Order of two Bloch levels at Γ in an orthorhombic lattice with space group P2₁2₁2₁

A particle in the infinite continuum has H = −∇² + V, with

V = 0.2 C₁ − 0.1 C₂ − 0.1 C₃ − 0.1 C₄
C₁ = cos x sin z
C₂ = sin y cos z
C₃ = sin x cos y
C₄ = sin x sin 2z

The coordinates are the phases bᵢ·r of the cell's reciprocal basis, so ∇² = ∂x² + 1.5∂y² + 0.5∂z², with energies in units of ħ²b₁²/2m. Reciprocal vectors G = (h, j, l) have integer entries, and |G|² = h² + 1.5j² + 0.5l².

At Bloch vector k = (0, 0, 0), sector A is even under (x, y, z) → (−x, y + π, −z + π), and odd under (−x + π, −y, z + π). Sector B is odd under (−x + π, −y, z + π) and (−x, y + π, −z + π). Bound their lowest levels, E_A and E_B, and Δ = E_B − E_A.

Bounds are rounded outwards (lower ones down, upper ones up). Percentages, and bounds on Δ for this V, come from the printed numbers.

Term by term V ≥ −(0.2×1 + 0.1×1 + 0.1×1 + 0.1×1) = −0.5, and subdividing the cell proves V ≥ v = −0.275.

Sector A has symmetrized waves of kinetic energy 0.5, 1, 1.5, …, of which eleven are needed.

function | kinetic energy t | mean square
f₁ = sin z | 0.5 | 1/2
f₂ = cos x | 1 | 1/2
f₃ = sin x cos z | 1.5 | 1/4
f₄ = sin x cos y sin z | 3 | 1/8
f₅ = cos x sin y cos z | 3 | 1/8
f₆ = cos x cos 2z | 3 | 1/4
f₇ = sin y sin 2z | 3.5 | 1/4
f₈ = cos 2x sin z | 4.5 | 1/4
f₉ = sin 2x cos y | 5.5 | 1/4
f₁₀ = sin x cos 3z | 5.5 | 1/4
f₁₁ = sin 2x sin 2z | 6 | 1/4

C₁f₁ = (1/2) f₂ − (1/2) f₆
C₂f₁ = (1/2) f₇
C₃f₁ = f₄
C₄f₁ = (1/2) f₃ − (1/2) f₁₀
Vf₁ = 0.1 f₂ − 0.05 f₃ − 0.1 f₄ − 0.1 f₆ − 0.05 f₇ + 0.05 f₁₀
C₁f₂ = (1/2) f₁ + (1/2) f₈
C₂f₂ = f₅
C₃f₂ = (1/2) f₉
C₄f₂ = (1/2) f₁₁
Vf₂ = 0.1 f₁ − 0.1 f₅ + 0.1 f₈ − 0.05 f₉ − 0.05 f₁₁

So f₁ has energy θ = 0.5, and squared couplings (after normalization) w₂ = 0.1² = 0.01, w₃ = 0.05²/2 = 0.00125, w₄ = 0.1²/4 = 0.0025, w₆ = 0.1²/2 = 0.005, w₇ = 0.05²/2 = 0.00125 and w₁₀ = 0.05²/2 = 0.00125. Orthogonal to f₁ and f₂, H ≥ t + v ≥ 1.5 − 0.275 = 1.225. So E = 0.4751 is a lower bound if the Schur complement of H − E on f₁ and f₂ is nonnegative. Each other function lowers that by at most the product of its couplings over t + v − E, which leaves 1/2 × [[a, b], [b, c]], with
a = 0.0249 − 0.00125/0.7499 − 0.0075/2.2499 − 0.00125/2.7499 − 0.00125/4.7499 ≥ 0.01918
c = 0.5249 − 0.0025/2.2499 − 0.005/3.7499 − 0.00125/4.7499 − 0.00125/5.2499 ≥ 0.52195
b = 0.1
As a > 0 and ac ≥ b², E_A ≥ 0.4751. From above, f₁ + u f₂ has energy (0.5 + 0.2 u + u²)/(1 + u²), and u = −0.19 gives E_A ≤ 0.4808.

Sector B starts at t = 0.5, 1.5, 1.5, …, of which eleven are needed.

function | t | mean square
g₁ = cos z | 0.5 | 1/2
g₂ = sin x sin z | 1.5 | 1/4
g₃ = sin y | 1.5 | 1/2
g₄ = cos x sin y sin z | 3 | 1/8
g₅ = sin x cos y cos z | 3 | 1/8
g₆ = cos x sin 2z | 3 | 1/4
g₇ = sin y cos 2z | 3.5 | 1/4
g₈ = sin x sin y sin 2z | 4.5 | 1/8
g₉ = sin x sin 3z | 5.5 | 1/4
g₁₀ = cos 2y cos z | 6.5 | 1/4
g₁₁ = sin x sin 2y | 7 | 1/4

C₁g₁ = (1/2) g₆
C₂g₁ = (1/2) g₃ + (1/2) g₇
C₃g₁ = g₅
C₄g₁ = (1/2) g₂ + (1/2) g₉
Vg₁ = −0.05 g₂ − 0.05 g₃ − 0.1 g₅ + 0.1 g₆ − 0.05 g₇ − 0.05 g₉
C₁g₃ = g₄
C₂g₃ = (1/2) g₁ − (1/2) g₁₀
C₃g₃ = (1/2) g₁₁
C₄g₃ = g₈
Vg₃ = −0.05 g₁ + 0.2 g₄ − 0.1 g₈ + 0.05 g₁₀ − 0.05 g₁₁

Here θ = 0.5, and w₂ = 0.05²/2 = 0.00125, w₃ = 0.05² = 0.0025, w₅ = 0.1²/4 = 0.0025, w₆ = 0.1²/2 = 0.005, w₇ = 0.05²/2 = 0.00125 and w₉ = 0.05²/2 = 0.00125. Keeping g₁ and g₃, with E = 0.4917 below 1.5 − 0.275:
a = 0.0083 − 0.00125/0.7333 − 0.0075/2.2333 − 0.00125/2.7333 − 0.00125/4.7333 ≥ 0.00251
c = 1.0083 − 0.01/2.2333 − 0.0025/3.7333 − 0.00125/5.7333 − 0.00125/6.2333 ≥ 1.00273
b = −0.05
As a > 0 and ac ≥ b², E_B ≥ 0.4917. From above, g₁ + u g₃ has energy (0.5 − 0.1 u + 1.5 u²)/(1 + u²), and u = 0.05 gives E_B ≤ 0.4976.

So far 0.0109 ≤ Δ ≤ 0.0225, which already puts A lower. Now let P project on a sector's n functions of least kinetic energy, listed above or not. Ritz's upper bound ignores the rest. Schur's lower bound keeps the couplings to them, but lowers V to −0.275 among them. Aronszajn's lowers W = V + 0.275 ≥ 0 to WP(PWP)⁻¹PW, and also bounds the second level, which Temple's inequality needs.

sector | n | Ritz (upper) | Schur | Aronszajn | Temple | (upper − best lower)/splitting | time
A | 1 | 0.500 | 0.457 | 0.462 | 0.427 | 228% | 4 ms
A | 3 | 0.4796 | 0.4755 | 0.4756 | 0.4608 | 24% | 4 ms
A | 8 | 0.47667 | 0.47588 | 0.47589 | 0.47156 | 4.7% | 4 ms
A | 20 | 0.4759504 | 0.4759482 | 0.4759482 | 0.4759214 | 0.013% | 6 ms
A | 45 | 0.47594844 | 0.47594831 | 0.47594831 | 0.47594605 | 0.00078% | 10 ms
B | 1 | 0.5000 | 0.4908 | 0.4911 | 0.4810 | 53% | 4 ms
B | 3 | 0.4963 | 0.4921 | 0.4922 | 0.4861 | 25% | 5 ms
B | 8 | 0.49327 | 0.49253 | 0.49254 | 0.49072 | 4.4% | 5 ms
B | 20 | 0.4925960 | 0.4925931 | 0.4925931 | 0.4925770 | 0.017% | 6 ms
B | 44 | 0.49259338 | 0.49259326 | 0.49259326 | 0.49259215 | 0.00072% | 7 ms

Hence 0.01664482 ≤ Δ ≤ 0.01664507, and A is lower. Among all the levels at this k (uncertified), E_A is band 2 and E_B is band 3.

First-order perturbation theory gives Δ = 0, missing the splitting. Second order gives 0.5 − 0.01/0.5 − 0.00125/1 − 0.0075/2.5 − 0.00125/3 − 0.00125/5 ≈ 0.47508333 for A, which is provably too low, by about 5.2% of |Δ|. For B it gives 0.5 − 0.00375/1 − 0.0075/2.5 − 0.00125/3 − 0.00125/5 ≈ 0.49258333, which is provably too low, by about 0.060% of |Δ|.

By Hellmann–Feynman, ⟨C⟩ is a level's slope in that term's amplitude. Every term has mean 0 in f₁ and g₁. The means in the converged states are uncertified, and the last column is proved.

term | mean in state A | in state B | Δ without the term
C₁ | −0.20 | −0.02 | [−0.00249, −0.00248]
C₂ | 0.01 | 0.06 | [0.0191, 0.0192]
C₃ | 0.02 | 0.02 | [0.0166, 0.0167]
C₄ | 0.03 | 0.03 | [0.0167, 0.0168]

Removing C₁ reverses the order.